Ground-space overlaps and the gap of a 5-state chain with a matrix-product ground state

On an infinite chain with the states |0⟩, |1⟩, |2⟩, |3⟩, |4⟩, Ω has amplitudes ⋯A(s₁)A(s₂)⋯, where
A(0) = [[0,0,1], [1,0,0], [0,1,0]]
A(1) = [[1,0,0], [0,2,0], [0,0,−1]]
A(2) = [[0,2,0], [0,0,2], [−2,0,0]]
A(3) = [[3,0,0], [0,1,0], [0,0,1]]
A(4) = [[1,0,0], [0,1,0], [0,0,3]]
In H = Σhᵢ, each h projects 2 adjacent sites on the kernel of their density matrix in Ω. Bound the bulk gap Δ.

All bounds are rounded outwards (lower ones down, upper ones up). Percentages come from the printed bounds.

The entries of A(s₁)A(s₂) give the 2-site states that occur in Ω:
(1,1): −2|02⟩ + |11⟩ + 3|13⟩ + |14⟩ + 2|20⟩ + 3|31⟩ + 9|33⟩ + 3|34⟩ + |41⟩ + 3|43⟩ + |44⟩
(1,2): |00⟩ + 2|12⟩ + 4|21⟩ + 2|23⟩ + 2|24⟩ + 6|32⟩ + 2|42⟩
(1,3): −|01⟩ + |03⟩ + 3|04⟩ + |10⟩ + 4|22⟩ + 3|30⟩ + |40⟩
(2,1): |01⟩ + 3|03⟩ + |04⟩ + 2|10⟩ − 4|22⟩ + |30⟩ + |40⟩
(2,2): 2|02⟩ + 4|11⟩ + 2|13⟩ + 2|14⟩ + 2|20⟩ + 2|31⟩ + |33⟩ + |34⟩ + 2|41⟩ + |43⟩ + |44⟩
(2,3): |00⟩ + 4|12⟩ − 2|21⟩ + 2|23⟩ + 6|24⟩ + 2|32⟩ + 2|42⟩
(3,1): |00⟩ + 2|12⟩ − 2|21⟩ − 6|23⟩ − 2|24⟩ − 2|32⟩ − 6|42⟩
(3,2): 2|01⟩ + |03⟩ + |04⟩ − |10⟩ − 4|22⟩ + |30⟩ + 3|40⟩
(3,3): 2|02⟩ + |11⟩ − |13⟩ − 3|14⟩ − 2|20⟩ − |31⟩ + |33⟩ + 3|34⟩ − 3|41⟩ + 3|43⟩ + 9|44⟩
They span 9 of 25 dimensions. Products of length 2 span all 3×3 matrices and 3 sites have exactly 9 zero-energy states. So on any longer stretch those differ only by their end indices, and Ω is the infinite chain's only one.

Lower bounds. Let εₘ be the least nonzero level of m consecutive terms with open ends. Terms more than 1 apart commute, so their products are ≥ 0, and ‖h‖ ≤ 1. Squaring the block and adding its translates, as Knabe did, then gives Δ ≥ (mεₘ − 1)/(m − 1), which no length below makes positive. A semidefinite program also looks for a γ for which H² − γH splits into positive m-term pieces and positive distant products, so Δ ≥ γ.
m | largest matrix | εₘ ≥ | unknowns in the program | γ | seconds
2 | 47 | 0.0584 | 56 | fails (≈ −0.55) | 0.04
3 | 219 | 0.0769 | 2322 | fails (≈ −0.0015) | 4

The transfer map E(X) = ΣA(s)XA(s)ᵀ is [[11,4,1], [1,6,4], [4,1,11]] on X₁₁,X₂₂,X₃₃ and [[6,4,1], [1,2,−4], [−4,1,5]] on X₁₂,X₂₃,X₃₁ (likewise transposed). From (x³ − 13x² + 56x − 137)²(x³ − 28x² + 241x − 679) = 0 its top eigenvalue is λ = 14.85, with left eigenvector L = diag(1, 0.5453, 0.8262) and right R = diag(1, 0.6600, 1.210). The next in modulus is 8.21, so the correlation length is 1.69.

Inner products of n-site ground states are entries of Eⁿ, here block by block:
E²: [[129,69,38], [33,44,69], [89,33,129]]; [[36,33,−5], [24,4,−27], [−43,−9,17]]
E³: [[1640,968,823], [683,465,968], [1528,683,1640]]; [[269,205,−121], [256,77,−127], [−335,−173,78]]
They fix δ = ‖G_XY G_YZ − G_XYZ‖, where G projects on the zero-energy states of adjacent stretches X, Y, Z. Following Fannes, Nachtergaele and Werner, cover the chain by blocks XY of m terms, s = |X| = |Z| sites apart. Each is at least εₘ(1 − G), and those projectors add up to an operator with gap at least 1 − 2δ. Averaging over the s placements gives Δ ≥ (s/m)εₘ(1 − 2δ):
2+1+2 sites: δ ≤ 0.742, no bound
2+2+2 sites: δ ≤ 0.465, Δ ≥ (2/3)·0.0769·0.07 ≥ 0.00358
Nachtergaele's martingale method instead sorts an excitation by the leftmost site Z at which it leaves the ground space. If YZ has n sites and m terms, X is infinite and δ√n < 1, then Δ ≥ εₘ(1 − δ√n)²/m:
∞+2+1 sites: δ ≤ 0.46, δ√3 ≤ 0.797, Δ ≥ 0.0584·0.203²/2 ≥ 0.00120
∞+3+1 sites: δ ≤ 0.275, δ√4 ≤ 0.55, Δ ≥ 0.0769·0.45²/3 ≥ 0.00519

One site has density matrix [[0.0657,0,0,0,0], [0,0.0981,0,0.0776,−0.0365], [0,0,0.2450,0,0], [0,0.0776,0,0.2956,0.1815], [0,−0.0365,0,0.1815,0.2956]]. A single mode Σₓe^(ikx)(Oₓ − ⟨O⟩)Ω is orthogonal to Ω, so Δ is at most its energy f/S, where f and S are the Fourier sums over all x of ⟨O₀†HOₓ⟩ and of the connected Cₓ = ⟨O₀†Oₓ⟩. Cₓ and S come from unrounded values. The 9 best distinct bounds from the |s⟩⟨t|, with k the best multiple of π/2 or π/3 for each O:
O | ⟨O⟩ | C₀, C₁, C₂ | f | k | S | Δ ≤
|2⟩⟨1| | 0 | 0.0981, −0.00635, −0.00220 | 0.07447 − 0.02862 cos k | 0 | 0.08625 | 0.532
|2⟩⟨2| | 0.245 | 0.185, 0.0107, 0.00385 | 0.1886 − 0.1034 cos k | 0 | 0.2165 | 0.394
|2⟩⟨3| | 0 | 0.296, 0.0393, 0.0203 | 0.2291 − 0.1006 cos k | 0 | 0.4749 | 0.271
|2⟩⟨4| | 0 | 0.296, 0.0393, 0.0176 | 0.2144 − 0.05565 cos k | 0 | 0.4744 | 0.335
|3⟩⟨1| | 0.0776 | 0.0921, 0.0160, 0.00922 | 0.1015 − 0.01220 cos k | 0 | 0.1608 | 0.556
|3⟩⟨2| | 0 | 0.245, 0.0393, 0.0203 | 0.251 − 0.0399 cos k | 0 | 0.424 | 0.498
|3⟩⟨3| | 0.296 | 0.208, 0.0709, 0.0390 | 0.201 − 0.00562 cos k | 0 | 0.501 | 0.390
|4⟩⟨2| | 0 | 0.245, 0.0393, 0.0176 | 0.270 − 0.0207 cos k | 0 | 0.424 | 0.588
|4⟩⟨4| | 0.296 | 0.208, 0.0709, 0.0390 | 0.214 − 0.00661 cos k | 0 | 0.501 | 0.414
Optimizing a plane wave of one tensor that replaces the A's on 1, 2, 3 sites (36, 180, 900 parameters, 6 s) gives Δ ≤ 0.106, 0.0908, 0.0871 at k = 0.

So 0.00519 ≤ Δ ≤ 0.0871, a width of 94% of the upper bound. Overlapping blocks reach 4.1% of the upper bound, and the martingale method 6.0%.